Sums of squares for the gap of a 5-state chain with a matrix-product ground state

On an infinite chain with the states |0⟩, |1⟩, |2⟩, |3⟩, |4⟩, Ω has amplitudes ⋯A(s₁)A(s₂)⋯, where
A(0) = [[0,2,0], [0,0,2], [−1,0,0]]
A(1) = [[2,0,0], [0,1,0], [0,0,1]]
A(2) = [[1,0,0], [0,1,0], [0,0,−2]]
A(3) = [[0,1,0], [0,0,−1], [−2,0,0]]
A(4) = [[0,0,1], [−2,0,0], [0,1,0]]
In H = Σhᵢ, each h projects 2 adjacent sites on the kernel of their density matrix in Ω. Bound the bulk gap Δ.

All bounds are rounded outwards (lower ones down, upper ones up). The percentage width comes from the printed bounds.

The entries of A(s₁)A(s₂) give the 2-site states that occur in Ω:
(1,1): −4|04⟩ + 4|11⟩ + 2|12⟩ + 2|21⟩ + |22⟩ − 2|34⟩ − |40⟩ − 2|43⟩
(1,2): 2|01⟩ + 2|02⟩ + 4|10⟩ + 2|13⟩ + 2|20⟩ + |23⟩ + |31⟩ + |32⟩ + |44⟩
(1,3): 4|00⟩ − 2|03⟩ + 2|14⟩ + |24⟩ + 2|30⟩ − |33⟩ + |41⟩ − 2|42⟩
(2,1): −2|00⟩ − 4|03⟩ − 2|14⟩ − 2|24⟩ + |30⟩ + 2|33⟩ − 4|41⟩ − 2|42⟩
(2,2): 2|04⟩ + |11⟩ + |12⟩ + |21⟩ + |22⟩ − |34⟩ − 4|40⟩ − 2|43⟩
(2,3): 2|01⟩ − 4|02⟩ + 2|10⟩ − |13⟩ + 2|20⟩ − |23⟩ − |31⟩ + 2|32⟩ − 2|44⟩
(3,1): −2|01⟩ − |02⟩ − |10⟩ − 2|13⟩ + 2|20⟩ + 4|23⟩ − 4|31⟩ − 2|32⟩ − 2|44⟩
(3,2): −2|00⟩ − |03⟩ + |14⟩ − 2|24⟩ − 4|30⟩ − 2|33⟩ + |41⟩ + |42⟩
(3,3): −|04⟩ + |11⟩ − 2|12⟩ − 2|21⟩ + 4|22⟩ − 2|34⟩ + 2|40⟩ − |43⟩
They span 9 of 25 dimensions. Products of length 2 span all 3×3 matrices and 3 sites have exactly 9 zero-energy states. So on any longer stretch those differ only by their end indices, and Ω is the infinite chain's only one. The range of h, split into the parts P that it does not mix, is the orthogonal complement, spanned by these vectors:
P₁: |00⟩ − |03⟩ − |14⟩ + 2|42⟩; |14⟩ − |24⟩ + 2|33⟩ + |41⟩; 2|14⟩ + |33⟩ − |41⟩ + |42⟩; |00⟩ − |14⟩ + |24⟩ − 2|30⟩ + |33⟩ − |42⟩; 2|00⟩ + 2|03⟩ − 3|24⟩ − |33⟩ − 2|41⟩
P₂: |01⟩ − |02⟩ − |10⟩ + |13⟩ + |23⟩ + |44⟩; |01⟩ + |02⟩ − |10⟩ + |20⟩ − |23⟩ − |31⟩; |01⟩ + |02⟩ − |10⟩ − |13⟩ + |20⟩ + |31⟩ − |44⟩; |13⟩ + |31⟩ − |32⟩ − 2|44⟩; |01⟩ − |13⟩ + |20⟩ − |23⟩ − 2|32⟩ + |44⟩; 2|01⟩ − 2|20⟩ + |23⟩ − |31⟩
P₃: |12⟩ − |21⟩; |11⟩ − |12⟩ + 2|34⟩ − |43⟩; |11⟩ + |22⟩ − |40⟩ + 3|43⟩; |04⟩ + 2|11⟩ − |12⟩ − |21⟩ − 2|22⟩ − 2|34⟩ + |43⟩; 2|04⟩ + |11⟩ + 2|12⟩ + 2|21⟩ + 2|22⟩ + |34⟩ + 2|40⟩ + |43⟩

The transfer map E(X) = ΣA(s)XA(s)ᵀ is [[5,5,1], [4,2,5], [5,1,5]] on X₁₁,X₂₂,X₃₃ and [[3,3,−2], [−2,−1,0], [−4,1,0]] on X₁₂,X₂₃,X₃₁ (likewise transposed). From (x − 4)²(x − 11)(x² + 2x + 3)²(x² − x + 4) = 0 its top eigenvalue is λ = 11, with left eigenvector L = diag(49, 31, 34) and right R = diag(1, 1, 1). The next in modulus is 4, so the correlation length is 0.989.

One site has density matrix [[354,0,0,104,0], [0,261,61,0,0], [0,61,216,0,0], [104,0,0,216,0], [0,0,0,0,207]]/1254. A single mode Σₓe^(ikx)(Oₓ − ⟨O⟩)Ω is orthogonal to Ω, so Δ is at most its energy f/S, where f and S are the Fourier sums over all x of ⟨O₀†HOₓ⟩ and of the connected Cₓ = ⟨O₀†Oₓ⟩. Cₓ and S come from unrounded values. The 9 best distinct bounds from the |s⟩⟨t|, with k the best multiple of π/2 or π/3 for each O:
O | ⟨O⟩ | C₀, C₁, C₂ | f | k | S | Δ ≤
|0⟩⟨0| | 59/209 | 0.203, −0.00401, −0.00934 | 0.2223 + 0.01597 cos k | 2π/3 | 0.2142 | 1.01
|0⟩⟨1| | 0 | 87/418, 292/6897, 0.0196 | 0.1928 + 0.008217 cos k | 0 | 0.3495 | 0.576
|0⟩⟨2| | 0 | 36/209, −20/2299, −0.00796 | 0.1794 − 0.01724 cos k | π/2 | 0.1879 | 0.955
|0⟩⟨4| | 0 | 69/418, −20/2299, −58/75867 | 0.1491 − 0.01652 cos k | 0 | 0.1507 | 0.880
|1⟩⟨0| | 0 | 59/209, 292/6897, 0.0196 | 0.3766 + 0.01698 cos k | 0 | 0.4237 | 0.929
|1⟩⟨4| | 0 | 69/418, 10/363, 0.0170 | 0.2094 + 0.01718 cos k | 0 | 0.2702 | 0.839
|3⟩⟨1| | 0 | 87/418, 0.0291, 35/4598 | 0.2553 + 0.01902 cos k | 0 | 0.2921 | 0.940
|3⟩⟨4| | 0 | 69/418, 163/6897, −13/25289 | 0.1850 + 0.01927 cos k | 0 | 0.2081 | 0.982
|4⟩⟨1| | 0 | 87/418, 10/363, 0.0170 | 0.2566 + 0.02760 cos k | 0 | 0.3132 | 0.908
Optimizing a plane wave of one tensor B that replaces the A's on 1, 2, 3 sites (36, 180, 900 parameters, 6 s) gives Δ ≤ 0.161, 0.139, 0.138 at k = 0.

Lower bounds. Let εₘ be the least nonzero level of m consecutive terms with open ends. Terms more than 1 apart commute, so their products are ≥ 0, and ‖h‖ ≤ 1. Squaring the block and adding its translates, as Knabe did, then gives Δ ≥ (mεₘ − 1)/(m − 1), which no length below makes positive. More flexibly, a semidefinite program makes Σᵢⱼhᵢhⱼ/(m − |i − j|) − γΣhᵢ/m + Y⊗1 − 1⊗Y ≥ 0 on the block, where Y acts on the excited states of m − 1 terms, within each class of strings that they connect. Over all translates Y cancels and only distant products are missing, so H² ≥ γH and Δ ≥ γ.
m | largest matrix | εₘ ≥ | unknowns in Y | γ | seconds
2 | 42 | 0.1131 | 51 | fails (≈ −0.42) | 0.07
3 | 209 | 0.1187 | 2301 | 0.113 | 7

What mattered at m = 3. Each version of that inequality is limited by a worst block state (uncertified), whose products at distance 0, 1, … add up to about the best γ, in units of its energy. With Y = 0 it has 7, 51, 42% of its energy on successive terms, whereas Y forces equal shares.
version | % of its energy in the leading parts of h | products by distance | γ
Y = 0 | P₁: 50, P₃: 29, P₂: 21 | 1.000, −1.325, 0.029 | none
no products beyond distance 1 | P₁: 37, P₂: 34, P₃: 29 | 1.000, −1.146 | none
full | P₁: 40, P₂: 37, P₃: 23 | 1.000, −0.981, 0.095 | 0.113
The best trial state puts 41, 38, 21% of its energy in P₁, P₂, P₃.

So 0.113 ≤ Δ ≤ 0.138, a width of 18% of the upper bound. A ring of 6 sites has gap 0.138 (uncertified).